Certified correlations of the spin-½ XXZ chain

Each site n ∈ ℤ has a spin Sₙ of length ½ (ħ = 1), and

H = Σₙ [SˣₙSˣₙ₊₁ + SʸₙSʸₙ₊₁ − 0.5 SᶻₙSᶻₙ₊₁].

Bound the mean of O = SˣₙSˣₙ₊₁ + SʸₙSʸₙ₊₁, averaged over n, in every ground state, and then other correlations.

Bounds are rounded outwards (lower ones down, upper ones up). Widths come from the printed bounds.

The spectrum of O runs from −0.5 to 0.5. A matrix-product state of bond dimension χ = 48 has energy at most U = −0.2745 per site. A ground state of H is a trial state for H + tΣₙO, so if that operator's energy is at least L(t), then t⟨O⟩ ≥ L(t) − U.

For t = 2, that operator is the sum of the translates of

K = 1.5 (Sˣ₁Sˣ₂ + Sʸ₁Sʸ₂) + 1.5 (Sˣ₂Sˣ₃ + Sʸ₂Sʸ₃) − 0.25 Sᶻ₁Sᶻ₂ − 0.25 Sᶻ₂Sᶻ₃.

The sectors of K begin at −1 for total Sᶻ = ±½ and −0.125 for ±3/2. So ⟨O⟩ ≥ (−1 + 0.2745)/2 ≥ −0.363.

For t = −0.5, take

K = 0.5 (Sˣ₁Sˣ₂ + Sʸ₁Sʸ₂) − 0.5 Sᶻ₁Sᶻ₂.

The sectors of K begin at −0.125 for total Sᶻ = 0 and −0.125 for ±1. So ⟨O⟩ ≤ (−0.125 + 0.2745)/(−0.5) ≤ −0.299.

Averaged over translations, any state's density matrix on S₁…S₇ has equal marginals on its first and last six spins. Minimizing the energy over all such matrices, at round values of t picked with hindsight from the optimization below, gives:

t | L(t) | ⟨O⟩
−1 | −0.126 | ≤ −0.148
−0.5 | −0.126 | ≤ −0.297
−0.2 | −0.2165 | ≤ −0.290
5 | −1.908 | ≥ −0.327
10 | −3.541 | ≥ −0.327
20 | −6.807 | ≥ −0.327

With t optimized for each side, and shown rounded, the interval closes as follows. Each row rests on separate certificates, which are not printed. At infinite t, H drops out, which leaves a bound on O alone, such as an end of its spectrum. Widths are fractions of the operator's spectral range.

cluster | L(0) | best t (lower, upper) | ⟨O⟩ | width | time
S₁S₂ | −0.37501 | ∞, −0.50 | −0.5 to −0.298 | 20% | 0.02 s
S₁S₂S₃ | −0.297 | ∞, −0.50 | −0.354 to −0.298 | 5.6% | 0.04 s
S₁…S₄ | −0.297 | ∞, −0.50 | −0.354 to −0.298 | 5.6% | 0.04 s
S₁…S₅ | −0.2842 | ∞, −0.50 | −0.334 to −0.298 | 3.6% | 0.06 s
S₁…S₆ | −0.2842 | ∞, −0.50 | −0.334 to −0.298 | 3.6% | 0.1 s
S₁…S₇ | −0.2799 | 8.7, −0.418 | −0.327 to −0.300 | 2.7% | 0.2 s

Without any U, S₁…S₇ allows −0.327 to 0.327; with U = −0.24999 (χ = 1), −0.327 to −0.249; with U = −0.2721 (χ = 2), −0.327 to −0.294.

The same method bounds other means. The last two columns, from the density matrix that gives L(0) and from the trial state, are uncertified.

operator | spectral range | proved on S₁…S₇ | width | at L(0) | trial state
SˣₙSˣₙ₊₁ + SʸₙSʸₙ₊₁ | 1 | −0.327 to −0.300 | 2.7% | −0.319 | −0.311
SᶻₙSᶻₙ₊₁ | 0.5 | −0.105 to −0.051 | 11% | −0.079 | −0.072
SᶻₙSᶻₙ₊₂ | 0.5 | −0.051 to 0.004 | 11% | −0.024 | −0.020
SˣₙSˣₙ₊₂ + SʸₙSʸₙ₊₂ | 1 | 0.217 to 0.288 | 7.1% | 0.258 | 0.246
SᶻₙSᶻₙ₊₃ | 0.5 | −0.041 to 0.008 | 9.8% | −0.016 | −0.010
SˣₙSˣₙ₊₃ + SʸₙSʸₙ₊₃ | 1 | −0.280 to −0.186 | 9.4% | −0.240 | −0.218
SᶻₙSᶻₙ₊₄ | 0.5 | −0.050 to 0.028 | 16% | −0.011 | −0.005
SˣₙSˣₙ₊₄ + SʸₙSʸₙ₊₄ | 1 | 0.161 to 0.287 | 13% | 0.232 | 0.198
SᶻₙSᶻₙ₊₅ | 0.5 | −0.048 to 0.021 | 14% | −0.016 | −0.003

These averages over n have consequences. The spins Sₙ and Sₙ₊₁ are entangled for at least some n, as −0.3 < −0.25, the limit for separable states. The term −0.5 SᶻₙSᶻₙ₊₁ has a positive mean energy, at least 0.025. The signs of ⟨SᶻₙSᶻₙ₊₂⟩, ⟨SᶻₙSᶻₙ₊₃⟩, ⟨SᶻₙSᶻₙ₊₄⟩ and ⟨SᶻₙSᶻₙ₊₅⟩ stay open.